Bounds from closed walks for the mass-imbalanced Hubbard model on a chain with four-rings and four sites per cell at n = 1

Spin-½ electrons move on an infinite one-dimensional lattice with sites A, B, C and D in each cell. Each cell's bonds, with the far end's cell offset in brackets, are of five types:
  α: A–B
  β: A–C, A–D
  γ: A–A(1)
  δ: B–B(1)
  ζ: C–D(1)
Coordination numbers are 5 for A, 3 for B, and 2 for C and D.

  H = Σ_bonds [−t↑ T↑_ij − t↓ T↓_ij] + Σ_sites U d_i,

with T↑_ij = c†_i↑ c_j↑ + h.c., T↓_ij = c†_i↓ c_j↓ + h.c., n_i = n_i↑ + n_i↓ and d_i = n_i↑ n_i↓. Here t↑ = 1, t↓ = 0.2 and U = 4. There is n = 1 electron per site, with any magnetization, and e is the ground-state energy per site. What do closed walks prove about e and ⟨d⟩?

Bounds are rounded outwards (lower ones down, upper ones up). Gaps come from the printed bounds, as does the percentage after “at least”, which is rounded down.

The Langer–Mattis bound. The lattice is bipartite, so averaging over particle–hole conjugation makes every ⟨n_iσ⟩ = ½. Then b_iσ = (2n_i,−σ − 1)c_iσ has {b, b†} = 1 and ⟨{c, b†}⟩ = 0, so c and b obey Pauli's principle as two orbitals would. Since d = (c†b + b†c)/4 + n_σ/2, H is quadratic in them apart from U/4 per site, and a level ε of the spin-up hopping matrix gives the block [[ε, 5/6], [5/6, 0]] for spin up and 0.2 times that for spin down, with U shared in the ratio of the hoppings. Filling the negative levels gives
  e ≥ 1 − avg √(0.36ε² + 1),
where avg is the mean over that matrix's spectrum. Freezing the down spins on either sublattice, with equal probability, puts the up spins in a staggered potential ±2, so
  e ≤ 1 − avg √(0.25ε² + 1).

At wave number k the levels solve ε⁴ + (4 cos k)ε³ − (2 − 2 cos 2k)ε² − (6 cos k)ε + 1 = 0. Let w count the walks of j steps to each site. Then Σw², averaged over the start, is M_2j = avg ε^2j.
  From A, by j:
    1: 1 on A(−1), B, C, D, A(1). Σw² = 5.
    2: 5 on A; 2 on B(−1), C(−1), B(1), D(1); 1 on A(−2), D(−1), C(1), A(2). Σw² = 45.
    3: 11 on A(−1), A(1); 9 on B; 7 on C, D; 3 on B(−2), B(2); 2 on C(−2), D(2); 1 on A(−3), D(−2), C(2), A(3). Σw² = 451.
    4: 45 on A; 23 on B(−1), B(1); 18 on A(−2), C(−1), D(1), A(2); 13 on D(−1), C(1); 4 on B(−3), B(3); 2 on C(−3), D(3); 1 on A(−4), D(−3), C(3), A(4). Σw² = 4761.
    5: 117 on A(−1), A(1); 91 on B; 63 on C, D; 45 on B(−2), B(2); 31 on C(−2), D(2); 26 on A(−3), A(3); 20 on D(−2), C(2); 5 on B(−4), B(4); 2 on C(−4), D(4); 1 on A(−5), D(−4), C(4), A(5). Σw² = 51783.
  From B, by j:
    1: 1 on B(−1), A, B(1). Σw² = 3.
    2: 3 on B; 2 on A(−1), A(1); 1 on B(−2), C, D, B(2). Σw² = 21.
    3: 9 on A; 6 on B(−1), B(1); 3 on A(−2), C(−1), D(1), A(2); 2 on D(−1), C(1); 1 on B(−3), B(3). Σw² = 199.
    4: 23 on A(−1), A(1); 21 on B; 12 on C, D; 10 on B(−2), B(2); 5 on C(−2), D(2); 4 on A(−3), A(3); 3 on D(−2), C(2); 1 on B(−4), B(4). Σw² = 2089.
    5: 91 on A; 54 on B(−1), B(1); 45 on A(−2), A(2); 35 on C(−1), D(1); 28 on D(−1), C(1); 15 on B(−3), B(3); 7 on C(−3), D(3); 5 on A(−4), A(4); 4 on D(−3), C(3); 1 on B(−5), B(5). Σw² = 22813.
  From C (and likewise D), by j:
    1: 1 on A, D(1). Σw² = 2.
    2: 2 on C, A(1); 1 on A(−1), B, D. Σw² = 11.
    3: 7 on A; 4 on D(1); 3 on B(1); 2 on B(−1), C(−1), C(1), A(2); 1 on A(−2), D(−1). Σw² = 92.
    4: 18 on A(1); 13 on A(−1); 12 on B; 11 on C; 9 on D; 5 on B(2); 4 on D(2); 3 on B(−2); 2 on C(−2), C(2), A(3); 1 on A(−3), D(−2). Σw² = 903.
    5: 63 on A; 35 on B(1); 31 on A(2); 29 on D(1); 28 on B(−1); 22 on C(−1), C(1); 20 on A(−2); 15 on D(−1); 7 on B(3); 4 on B(−3), D(3); 2 on C(−3), C(3), A(4); 1 on A(−4), D(−3). Σw² = 9468.
Carried on to j = 6, this gives M_2 = (5 + 3 + 2 × 2)/4 = 3, M_4 = (45 + 21 + 2 × 11)/4 = 22, M_6 = (451 + 199 + 2 × 92)/4 = 208.5, M_8 = (4761 + 2089 + 2 × 903)/4 = 2164, M_10 = 23383 and M_12 = 258416.5.

In x = ε², the square root has negative even derivatives and positive odd ones. So Gauss's quadrature overestimates its mean, and Radau's, with an extra node at x = 0, underestimates it.
  One Gauss node, at M_2: e ≥ 1 − √(0.36 × 3 + 1) ≥ −0.4423.
  One Radau node, at M_4/M_2 = 22/3 with weight M_2²/M_4 = 9/22: 1 − (13/22) × 1 − (9/22)√(0.25 × 22/3 + 1) gives e ≤ −0.2795.
More nodes are zeros of the orthogonal polynomials P_(j+1) = εP_j − a_j P_(j−1), with a_j = 3, 13/3, 283/78, 18405/7358, ≈2.9099, ≈3.6172. Numbers marked ≈ are rounded from exact fractions, which the later steps use. An equation with ≈ has rounded coefficients, and the nodes solve the exact one. Each sum is of weight × square root, and its bound is certified from unrounded values.
  Gauss, to M_6: 26x² − 285x + 283 = 0 at 1.10422 and 9.85732; 0.78342 × 1.18217 + 0.21658 × 2.13275 ≈ 1.38805, so e ≥ −0.3881.
  Radau, to M_8: 566x² − 7620x + 16543 = 0 at 2.72090 and 10.74200; 0.37085 × 1.00000 + 0.46855 × 1.29623 + 0.16060 × 1.91977 ≈ 1.28651, so e ≤ −0.2865.
  Gauss, to M_10: 12270x³ − 200894x² + 750000x − 388627 = 0 at 0.61598, 4.61491 and 11.14189; 0.62122 × 1.10533 + 0.24560 × 1.63137 + 0.13318 × 2.23854 ≈ 1.38545, so e ≥ −0.3855.
  Radau, to M_12: x³ − 19.99x² + 109.82x − 137.4 ≈ 0 at 1.77189, 6.77832 and 11.43981; 0.28536 × 1.00000 + 0.47024 × 1.20124 + 0.13495 × 1.64152 + 0.10945 × 1.96468 ≈ 1.28679, so e ≤ −0.2867.
Walks of 16, 24 or 32 steps give −0.3852 ≤ e ≤ −0.2868, in <0.1 s. By Radau's rule the lower formula is at most −0.3851.

Anderson's bound instead spreads one cell of H − μN over equivalent terms of an operator h on the sites A0 B0 C0 A1 B1 D1, numbered from 1, and takes its lowest level over all particle numbers. Sites are named by position, so B1 is site B of cell 1. The best weights, at μ = 2, round to
  h = −0.2(T↓_12 + T↓_45)/2 − 0.4(T↓_13 + T↓_46)/2 − 0.2 T↓_14 − 0.2 T↓_25 − 0.2 T↓_36 − (T↑_12 + T↑_45)/2 − 2(T↑_13 + T↑_46)/2 − T↑_14 − T↑_25 − T↑_36 + 4(d_1 + d_4)/2 + 4(d_2 + d_5)/2 + 8(d_3 + d_6)/2 − 2(n_1 + n_4)/2 − 2(n_2 + n_5)/2 − 4(n_3 + n_6)/2.
With 0, 1, 2, … electrons the lowest levels are about 0.00, −3.66, −5.84, −7.50, −8.66, −9.30, −9.815, −9.30, −8.66, −7.50, −5.84, −3.66, 0.00. The proved minimum gives e ≥ [−9.8146 + 2 × 4]/4 ≥ −0.4537.
Below, U varies, and the best bounds' gap is relative to |upper bound|. The upper bound is the better of the frozen state and a staggered Fermi sea.
U | Langer–Mattis | cluster | upper bound | gap
1 | −0.6592 | −0.7662 | −0.5992 | 10%
2 | −0.5373 | −0.6287 | −0.4207 | 28%
4 | −0.3852 | −0.4537 | −0.2868 | 34%
8 | −0.2378 | −0.2800 | −0.1706 | 39%
16 | −0.1300 | −0.1525 | −0.0912 | 43%
The cluster is better in no row. At large U the two formulas tend to −2.16/|U| and −1.5/|U|.

At U = 4, a matrix-product state of bond dimension 100 improves the upper bound to −0.3185, so at least 32% of the gap between the two 32-step bounds lies on the upper side. Thus −0.3852 ≤ e ≤ −0.3185. The lower bound comes from walks of 32 steps, by a separate certificate that is not shown. Since e is concave in U with slope ⟨d⟩, the chord to U = 8 gives ⟨d⟩ ≥ (−0.2378 + 0.3185)/4 ≥ 0.020, and that to U = 2 gives ⟨d⟩ ≤ (−0.3185 + 0.5373)/2 ≤ 0.110. Uncertified, the lower formula's slope is 0.057, and the best trial state has 0.055.